How strongly is ¹⁴N–⁸⁴Kr bound?

Let ρ = r/(3.9 Å) > 0 be the scaled separation in ¹⁴N–⁸⁴Kr, and u = 1/ρ. At rotational quantum number J, in cm⁻¹,

H = −B d²/dρ² + BJ(J + 1)u² + V, B = 0.09236, V = −18.1u⁶ − 253.4u⁸ + 200.1u¹⁰.

B belongs to the reduced mass 12 daltons. V was fitted to counterpoise-corrected CCSD(T) energies in a diffuse triple-zeta basis from 3.4 to 8.0 Å (rms error 0.8% of the depth), so its coefficients are not the true long-range constants. The rounded numbers define H, whose continuum starts at 0.

Bound the lowest energy E at J = 0, and find the highest J at which H has a negative eigenvalue. All claims are about this model, not about experiment.

Bounds, including the tabulated min U and any figure marked "at least" or "at most", are rounded outwards (lower ones down, upper ones up). The percentages below come from the printed numbers.

V is lowest at u = 1.0316 (r = 3.781 Å), so E ≥ −73.71. The harmonic quantum there is 33.54. For any W(u), H = B(−d/dρ + W)(d/dρ + W) + U at J = 0, with U = V − 0.09236(W² + u² dW/du), so E ≥ min U. The wall 200.1u¹⁰ keeps U bounded below only if W has degree at most 5, with a top coefficient of at most 46.6 in size. With a constant and one power, the bounds and their slack (the distance to the best upper bound below, −57.98016) are:

W | min U | slack/zero-point energy (15.7)
27 − 27u | −72 | 89%
27 − 26u² | −69 | 70%
26.7 − 26u³ | −65.9 | 50%
26 − 25u⁴ | −63.5 | 35%
25.6 − 24u⁵ | −61.0 | 19%

The best of these has U ≈ −60.529 + 113.492u⁵ − 7.017u⁶ − 253.400u⁸ + 146.901u¹⁰, with minima −60.53 at u = 0 and −60.96 at u = 1.02. Each row below adds the power for which the search found the highest bound (the time is for its last solution alone):

added | W | min U | slack | time
u³ | 21.2308 + 24.2568u³ − 44.0237u⁵ | −57.996 | 0.10% | 300 ms
u² | 23.7983 − 12.4177u² + 36.487u³ − 46.4037u⁵ | −57.9883 | 0.052% | 400 ms
u⁴ | 25.0557 − 19.9012u² + 46.6071u³ − 4.0649u⁴ − 46.2328u⁵ | −57.9855 | 0.034% | 200 ms
u | −6.42734 + 172.43213u − 384.82504u² + 422.21494u³ − 192.780907u⁴ − 9.14916u⁵ | −57.98034 | 0.0011% | 200 ms

From above, ρ^164 exp(−164.3ρ) has ⟨uⁿ⟩ = 328.6ⁿ(328 − n)!/328!. Its kinetic energy is 7.624 and ⟨V⟩ = −19.161 − 280.231 + 234.073, so E ≤ −57.69. With the same exponential, Ritz's method gives −57.9707 with ρ^163 to ρ^166, −57.98012 with ρ^161 to ρ^170 and −57.98016 with ρ^154 to ρ^183. The dissociation energy of ¹⁴N–⁸⁴Kr thus lies in [57.98016, 57.98034] cm⁻¹, at least 78.6% of the well's depth. The harmonic level, min V plus half the quantum or −56.94, is too high by at least 1.0.

Rotation unbinds the pair once 0.09236J(J + 1) + U/u² ≥ 0 everywhere. With W = 0, V/u² ≥ −71.410, which rules out J ≥ 28. With W = 24.90404u − 11.4237u² + 26.9887u³ + 2.7096u⁴ − 46.3064u⁵,

U/u² ≈ −59.5828 + 54.6623u − 143.6865u² + 43.4852u³ + 154.7501u⁴ − 111.2234u⁵ − 23.2244u⁶ + 23.1772u⁷ + 2.0541u⁸ ≥ −59.5906,

and 0.09236·25·26 = 60.034 rules out J ≥ 25. At J = 24, 60 powers of ρ give an energy of at most −3.90. So the last bound rotational level of ¹⁴N–⁸⁴Kr has J = 24.

Gaps and ratios use the printed bounds unless stated. Intermediate decimals and uncertified values are each rounded from full precision, but the harmonic level uses the printed min V and quantum. The final lower bound is that of the W with 6 adjustable terms.